Eight impenetrable particles of unequal masses

Point particles of masses 2, 2, 3, 2, 3, 3, 4 and 3 keep that order in a hard box of length 1. H = −Σ(1/mᵢ)∂ᵢ², and ψ vanishes at every contact, so this is a billiard in an 8-simplex. Bound its ground energy E, in units of π².

Bounds are rounded outwards (lower ones down, upper ones up). Percentages come from the printed bounds.

Equal masses m are free fermions with E = 204/m, and adding mass lowers E, so 51 ≤ E ≤ 102.

Let s₀, …, s₈ be the gaps. Their product φ is positive, and its local energy Hφ/φ, whose minimum is a lower bound (Barta), is 1/(s₀s₁) + 1/(s₁s₂) + 2/(3s₂s₃) + 1/(s₃s₄) + 2/(3s₄s₅) + 2/(3s₅s₆) + 1/(2s₆s₇) + 2/(3s₇s₈). Apply AM–GM with the weights (8, 6, 5, 7, 5, 6, 4, 7)/48. The resulting monomial is least at s = (8, 14, 11, 12, 12, 11, 10, 11, 7)/96, so π²E ≥ 8×48³/(7⁷·8⁸·10¹⁰·11³³·12³⁰·14²¹·15¹⁰·16¹²·18⁶·21⁷)^(1/48), or E ≥ 48.16.

Dropping the kinetic energy of every (k + 1)-th particle turns it into a wall that may stand anywhere. A block between walls costs e/length², and by Hölder the blocks together cost at least (Σ∛e)³. Unequal blocks are triangles and tetrahedra, certified by finite elements. Their e and all cube roots are rounded down.

k | frozen particles | blocks' masses and e | cost
1 | 1, 3, 5, 7 | (2) 1/2; (2) 1/2; (3) 1/3; (3) 1/3 | (0.793 + 0.793 + 0.693 + 0.693)³ ≥ 26.25
1 | 2, 4, 6, 8 | (2) 1/2; (3) 1/3; (3) 1/3; (4) 1/4 | (0.793 + 0.693 + 0.693 + 0.629)³ ≥ 22.14
2 | 1, 4, 7 | (2, 3) 2.062; (3, 3) 5/3; (3) 1/3 | (1.272 + 1.185 + 0.693)³ ≥ 31.25
2 | 2, 5, 8 | (2) 1/2; (3, 2) 2.062; (3, 4) 1.450 | (0.793 + 1.272 + 1.131)³ ≥ 32.64
2 | 3, 6 | (2, 2) 5/2; (2, 3) 2.062; (4, 3) 1.450 | (1.357 + 1.272 + 1.131)³ ≥ 53.15
3 | 1, 5 | (2, 3, 2) 6.265; (3, 4, 3) 4.304 | (1.843 + 1.626)³ ≥ 41.74
3 | 2, 6 | (2) 1/2; (3, 2, 3) 5.325; (4, 3) 1.450 | (0.793 + 1.746 + 1.131)³ ≥ 49.43
3 | 3, 7 | (2, 2) 5/2; (2, 3, 3) 5.427; (3) 1/3 | (1.357 + 1.757 + 0.693)³ ≥ 55.17
3 | 4, 8 | (2, 2, 3) 6.125; (3, 3, 4) 4.237 | (1.829 + 1.618)³ ≥ 40.95

Each particle moves in k of its k + 1 rows, so E ≥ 26.25 + 22.14 ≥ 48.39, E ≥ (31.25 + 32.64 + 53.15)/2 ≥ 58.52 and E ≥ (41.74 + 49.43 + 55.17 + 40.95)/3 ≥ 62.43. From above, try Πsᵃ, with a power a for each gap.

gap | adjacent Σ1/m | a | Σ(1/m)/(2a − 1) | mean s
s₀ | 1/2 | 5/4 | 1/3 | 3.5/34 = 0.103
s₁ | 1/2 + 1/2 = 1 | 3/2 | 1/2 | 4/34 = 0.118
s₂ | 1/2 + 1/3 = 5/6 | 3/2 | 5/12 | 4/34 = 0.118
s₃ | 1/3 + 1/2 = 5/6 | 3/2 | 5/12 | 4/34 = 0.118
s₄ | 1/2 + 1/3 = 5/6 | 3/2 | 5/12 | 4/34 = 0.118
s₅ | 1/3 + 1/3 = 2/3 | 3/2 | 1/3 | 4/34 = 0.118
s₆ | 1/3 + 1/4 = 7/12 | 5/4 | 7/18 | 3.5/34 = 0.103
s₇ | 1/4 + 1/3 = 7/12 | 5/4 | 7/18 | 3.5/34 = 0.103
s₈ | 1/3 | 5/4 | 2/9 | 3.5/34 = 0.103

With Σ(2a + 1) = 34 and the fourth column's sum, Dirichlet's integral gives π²E ≤ 33×32×(41/12)/4. A polynomial factor improves on it:

degree | terms | E ≤ | excess over 62.43 | time
0 | 1 | 91.40 | 46% | 6 ms
1 | 9 | 90.25 | 45% | 7 ms
2 | 45 | 83.62 | 34% | 10 ms
3 | 165 | 82.05 | 31% | 40 ms

So 62.43 ≤ E ≤ 82.05, where the lower bound is that of k = 3. The last trial state has the mean gaps (0.101, 0.127, 0.121, 0.121, 0.120, 0.112, 0.105, 0.105, 0.088).